Temple's bound with a proved gap for a 12-site piece of the triangular lattice in the Hubbard model

The sites, with one orbital each, lie on a triangular grid:

       1
 2   3   4   5   6
   7   8       9
    10  11
      12

The 19 nearest-neighbour bonds are 2–3–4–5–6, 7–8, 10–11–12, 1–3, 1–4, 2–7, 3–7, 3–8, 4–8, 5–9, 6–9, 7–10, 8–10, 8–11 and 10–12. The Hamiltonian is H = −t Σ hᵢⱼ + U Σ nᵢ↑nᵢ↓, where hᵢⱼ = Σσ (c†ᵢσ cⱼσ + h.c.) hops along a bond. Here t = 1 and U = 3, so energies are in units of t.

With four electrons and total spin 0, this finite lattice model has 1,716 multiplets, with energies E₀ ≤ E₁ ≤ …. We bound E₀ from both sides, using only products of the Hamiltonian with vectors.

Bounds are rounded outwards: lower ones (including Temple's ρ) down, and upper ones (the mean energies) up. Differences and percentages come from the printed numbers.

Temple's inequality says that a state with mean energy m and variance σ² gives E₀ ≥ m − σ²/(ρ − m), provided that m < ρ ≤ E₁. It follows from ⟨(H − E₀)(H − ρ)⟩ ≥ 0. A Ritz value for E₁ is an upper bound, so it can't serve as ρ. But the repulsion is positive, so no level Eⱼ falls as U grows, and at U = 0 all are known. The one-electron levels are −3.7339, −2.2935, −1.9269, −1.0200, −0.0859, 0.5337, 0.6544, 1, 1.1911, 1.6329, 1.8724 and 2.1757. Listing their occupations from the lowest up, the free singlets begin:

level | occupations | energy
E₀ | 22 | −12.0548
E₁ | 211 | −11.6882
E₂ | 202 | −11.3216
E₃ | 2101 | −10.7813
E₄ | 2011 | −10.4147
E₅ | 121 | −10.2478

The free E₁ gives ρ = −11.689, but at U = 3 the best trial state has m = −11.2794754, which is above it. So start from E₃ ≥ −10.782 and raise U in steps, with the start and the steps planned from the numerical low spectrum up to the final U. Eⱼ ≥ x means that at most j levels lie below x, so finding i of them in a window under x leaves at most j − i below the window, there and at all larger U. Residuals verify each value to 10⁻⁴ (0.02 s in all, without the planning).

U | known | eigenvalues found below that | conclusion
1.65 | E₃ ≥ −10.782 | −10.7852 | E₂ ≥ −10.786
2.5 | E₂ ≥ −10.786 | −10.8081 | E₁ ≥ −10.809

So ρ = −10.809 is valid at U = 3, whereas such a chain from E₂ is estimated to end near −11.33. The trial states are Lanczos vectors grown from the free ground singlet, which has Σ⟨nᵢ↑nᵢ↓⟩ = 0.0092 + 0.0026 + 0.0508 + 0.0510 + 0.0504 + 2×0.0166 + 0.0271 + 0.0545 + 0.0576 + 0.0292 + 0.0122 = 0.3778, and so m ≈ −12.0548 + 3×0.3778. The tridiagonal matrix begins with −10.92, −1.62, −1.54, 1.71, −0.90 on its diagonal and 1.61, 3.04, 6.71, 6.33 beside it. Lehmann's bound is Temple's for the vector of the same Krylov space that makes it highest. Widths are shares of the 0.358 that m gains in all.

Lanczos steps | m ≥ E₀ | σ² | ρ − m | Temple | width | Lehmann | width
0 | −10.9215 | 2.60 | 0.1125 | −34.1 | 6474% | −34.1 | 6474%
1 | −11.193 | 0.255 | 0.384 | −11.86 | 186% | −11.81 | 172%
2 | −11.222 | 0.149 | 0.413 | −11.59 | 103% | −11.45 | 64%
3 | −11.241 | 0.0960 | 0.432 | −11.47 | 64% | −11.35 | 30%
4 | −11.259 | 0.0655 | 0.450 | −11.41 | 42% | −11.313 | 15%
6 | −11.2756 | 0.0194 | 0.4666 | −11.318 | 12% | −11.292 | 4.6%
8 | −11.27895 | 0.00262 | 0.46995 | −11.2846 | 1.6% | −11.2820 | 0.85%
10 | −11.279377 | 0.000399 | 0.470377 | −11.28023 | 0.24% | −11.27984 | 0.13%
12 | −11.279453 | 0.000084 | 0.470453 | −11.27964 | 0.052% | −11.279542 | 0.025%
15 | −11.2794754 | 0.000014 | 0.4704754 | −11.279506 | 0.0085% | −11.279487 | 0.0032%

Taking E₀ ≈ −11.2794754, after three steps the upper bound is off by 0.038 and Temple's by 0.19. The inequality allows the admixed states to sit at ρ, 0.470 above E₀, while their typical excitation energy σ²/(m − E₀) is 0.0960/0.038 ≈ 2.5. The numerical E₁ ≈ −10.687 in place of ρ would narrow Temple's last bracket by a factor of 1.26. Temple's last bound is −11.279506, and Lehmann's best gives −11.279487 ≤ E₀ ≤ −11.2794754. This singlet is nondegenerate, with the next at least 0.4704754 higher.